The best shape of cluster for the Emery model on the CuO₃ chain

Spin-½ holes move on an infinite one-dimensional lattice with sites A, B, C and D in each cell. A is copper, and the rest oxygen. Each cell's bonds, with the far end's cell offset in brackets, are of three types:
  α (Cu–O): A–B, B–A(1), with t = 1, V = 1
  β (Cu–O): A–C, A–D, with t = 1, V = 1
  γ (O–O): B–C, B–D, B–C(1), B–D(1), with t = 0.5, V = 0
Coordination numbers are 4 for A, 6 for B, and 3 for C and D.

  H = Σ_bonds [−t T_ij + V n_i n_j] + Σ_sites [U d_i + ε n_i],

with T_ij = Σ_σ (c†_iσ c_jσ + h.c.), n_i = n_i↑ + n_i↓ and d_i = n_i↑ n_i↓. Here U = 8, ε = 0 on A; U = 0, ε = 2 on B, C and D. There are n = 1/4 holes per site, or 1 per cell, and e is the ground-state energy per site.

Which of these clusters of five sites gives the highest lower bound on e? Sites are named by position, so B1 is site B of cell 1.
  (a) A0 B0 C0 B1 C1
  (b) A0 B0 C0 C1 D1
  (c) A0 B0 C0 A1 B1
  (d) B0 C0 A1 B1 C1
  (e) A0 B0 C0 D0 C1
  (f) A0 B0 A1 B1 C1
  (g) A0 B0 C0 A1 C1
  (h) A0 B0 C0 D0 A1
  (i) B0 A1 B1 C1 D1

Bounds are rounded outwards (lower ones down, upper ones up). Gaps come from the printed numbers.

Averaging a ground state over the lattice's symmetries keeps its energy and gives equivalent terms equal means. The equivalent sites are C ~ D. So if a cluster operator h has the same total coefficient, for each type of term, as one cell of H − μ Σ n_i, then 4e − μ = ⟨h⟩, which is at least the lowest level λ of h over all sectors of particle number and Sᶻ. Each bound has its own best μ, and a cluster's means refer to a mixture of the lowest states of h with the right density. A cell has two α bonds, two β bonds and four γ bonds, so with the sites numbered as listed, equal weights are:
cluster | bonds | shape | weight of a bond (α, β, γ) | of a site (A, B, C)
(a) | α 12, β 13, γ 23 25 45 | triangle, two dangling sites | 2, 2, 4/3 | 1, 1/2, 1
(b) | α 12, β 13, γ 23 24 25 | triangle, two dangling sites | 2, 2, 4/3 | 1, 1, 2/3
(c) | α 12 24 45, β 13, γ 23 | triangle, two dangling sites | 2/3, 2, 4 | 1/2, 1/2, 2
(d) | α 13 34, β 35, γ 12 15 45 | two triangles, one dangling site | 1, 2, 4/3 | 1, 1/2, 1
(e) | α 12, β 13 14, γ 23 24 25 | two triangles, one dangling site | 2, 1, 4/3 | 1, 1, 2/3
(f) | α 12 23 34, β 35, γ 25 45 | two triangles, one dangling site | 2/3, 2, 2 | 1/2, 1/2, 2
(g) | α 12 24, β 13 45, γ 23 25 | two triangles | 1, 1, 2 | 1/2, 1, 1
(h) | α 12 25, β 13 14, γ 23 24 | two triangles, one dangling site | 1, 1, 2 | 1/2, 1, 1
(i) | α 12 23, β 24 25, γ 14 15 34 35 | four triangles | 1, 1, 1 | 1, 1/2, 1

Upper bounds come from trial states. Uncorrelated sites, filled at random so as to minimize just the on-site terms, have energy 0. A Hartree–Fock state in a doubled cell (local spins up to 0.29, hardly any net spin) gives e ≤ −0.3804. Matrix-product states of bond dimension 16 and 40 give e ≤ −0.3958 and −0.3963. A gap is the distance from a lower bound to −0.3963, relative to the energy 0.3963 gained over the uncorrelated sites.

Each bound is at its best μ. N lists the particle numbers in one optimal mixture, with uncertified probabilities.
cluster | equal weights | optimized weights | gap | N | seconds
(a) | −0.6403 | −0.5138 | 30% | 1 (0.76), 2 (0.24) | 0.1
(b) | −0.6126 | −0.5160 | 30% | 1 (0.91), 2 (0.09) | 0.1
(c) | −0.5361 | −0.4584 | 16% | 1 (0.36), 2 (0.64) | 0.2
(d) | −0.5591 | −0.4780 | 21% | 1 (0.79), 2 (0.21) | 0.1
(e) | −0.5333 | −0.5056 | 28% | 1 (0.919), 2 (0.080), others (0.001) | 0.1
(f) | −0.4897 | −0.4542 | 15% | 1 (0.36), 2 (0.64) | 0.1
(g) | −0.4560 | −0.4560 | 15% | 1 (0.50), 2 (0.50) | <0.1
(h) | −0.4686 | −0.4543 | 15% | 1 (0.50), 2 (0.50) | 0.1
(i) | −0.4640 | −0.4640 | 17% | 1 (0.77), 2 (0.23) | 0.1

Cluster (f) is best after optimization, while with equal weights (g) is best. More bonds do not settle it: (i) has 8, against 6 in (f). Reweighting helps (a) most, by 0.1265.

The weights of (b), at μ = −0.87, round to
  h = −2 T_12 − 2 T_13 + 0.7 T_23 − 2.7(T_24 + T_25)/2 + 8 d_1 + 2 n_1 n_2 + 2 n_1 n_3 + 2.87 n_2 + 2.71 n_3 + 3.03(n_4 + n_5)/2 + 0.87 n_1.
With 0, 1, 2, … holes the lowest levels are about 0.00, −1.194, −1.196, 0.02, 1.54, 3.05, 5.66, 9.88, 14.10, 25.29, 42.96. The proved minimum gives e ≥ [−1.1958 − 0.87]/4 ≥ −0.5165. A separate certificate, not shown, has less rounded coefficients, and its own minimum over all particle numbers gives −0.5160.

For (f), at μ = −1.22, h is the sum over rows of the coefficient times the average of the operators.
operators | equal share | mean at equal shares (uncertified) | optimized coefficient, rounded
T_ij on α bonds, total −2:
  T_12 | 1/3 | 0.57 | −0.89
  T_23 | 1/3 | 0.82 | −1.09
  T_34 | 1/3 | 0.65 | −0.02
T_ij on γ bonds, total −2:
  T_25 | 1/2 | 0.41 | −1.24
  T_45 | 1/2 | 0.32 | −0.76
d_i on A, total 8:
  d_1 | 1/2 | 0.0008 | 2.59
  d_3 | 1/2 | 0.02 | 5.41
n_i n_j on α bonds, total 2:
  n_1 n_2 | 1/3 | 0.03 | 1.01
  n_2 n_3 | 1/3 | 0.11 | 0.48
  n_3 n_4 | 1/3 | 0.03 | 0.51
n_i on B, total 3.22:
  n_2 | 1/2 | 0.33 | 2.93
  n_4 | 1/2 | 0.18 | 0.29
n_i on A, total 1.22:
  n_1 | 1/2 | 0.30 | 0.24
  n_3 | 1/2 | 0.63 | 0.98
The terms that leave no choice add −2 T_35 + 2 n_3 n_5 + 6.44 n_5.
The levels are about 0.00, −0.596, −0.597, −0.13, 0.67, 3.15, 7.00, 13.72, 21.13, 32.11, 45.76. The proved minimum gives e ≥ [−0.5967 − 1.22]/4 ≥ −0.4542. Equal weights let ⟨n_3⟩ exceed ⟨n_1⟩ by 0.33, and the optimum brings both to about 0.51.

The gap 0.0579 of (f) splits among the terms of H by the difference of their uncertified means:
term | coefficient per site | mean in the bound | in the best trial state | part of the gap
T_ij on α bonds | −0.5 | 0.656 | 0.555 | 0.051
T_ij on β bonds | −0.5 | 0.488 | 0.492 | −0.002
T_ij on γ bonds | −0.5 | 0.331 | 0.260 | 0.036
d_i on A | 2 | 0.006 | 0.005 | −0.002
n_i n_j on α bonds | 0.5 | 0.049 | 0.055 | 0.003
n_i n_j on β bonds | 0.5 | 0.0083 | 0.0085 | 0.0001
n_i on B | 0.5 | 0.249 | 0.212 | −0.019
n_i on C and D | 1 | 0.119 | 0.110 | −0.009

Two shapes can share H, each adding its own λ. Pairing (f) with (h) gives −0.4540, and pairing it with (a), (b), (c), (d), (e), (g) or (i) gains nothing at this precision.

Result: −0.4540 ≤ e ≤ −0.3963, a gap of 15%. The lower bound comes from pairing (f) with (h), by a separate certificate that is not shown. The best mean-field energy found, −0.3804, is too high by 0.0159 to 0.0736.

With U and V set to zero, the optimized bounds become (a) −0.5391, (b) −0.5391, (c) −0.5391, (d) −0.5391, (e) −0.5391, (f) −0.5391, (g) −0.5391, (h) −0.5391 and (i) −0.5391, so now (a), (b), (c), (d), (e), (f), (g), (h) and (i) tie for best.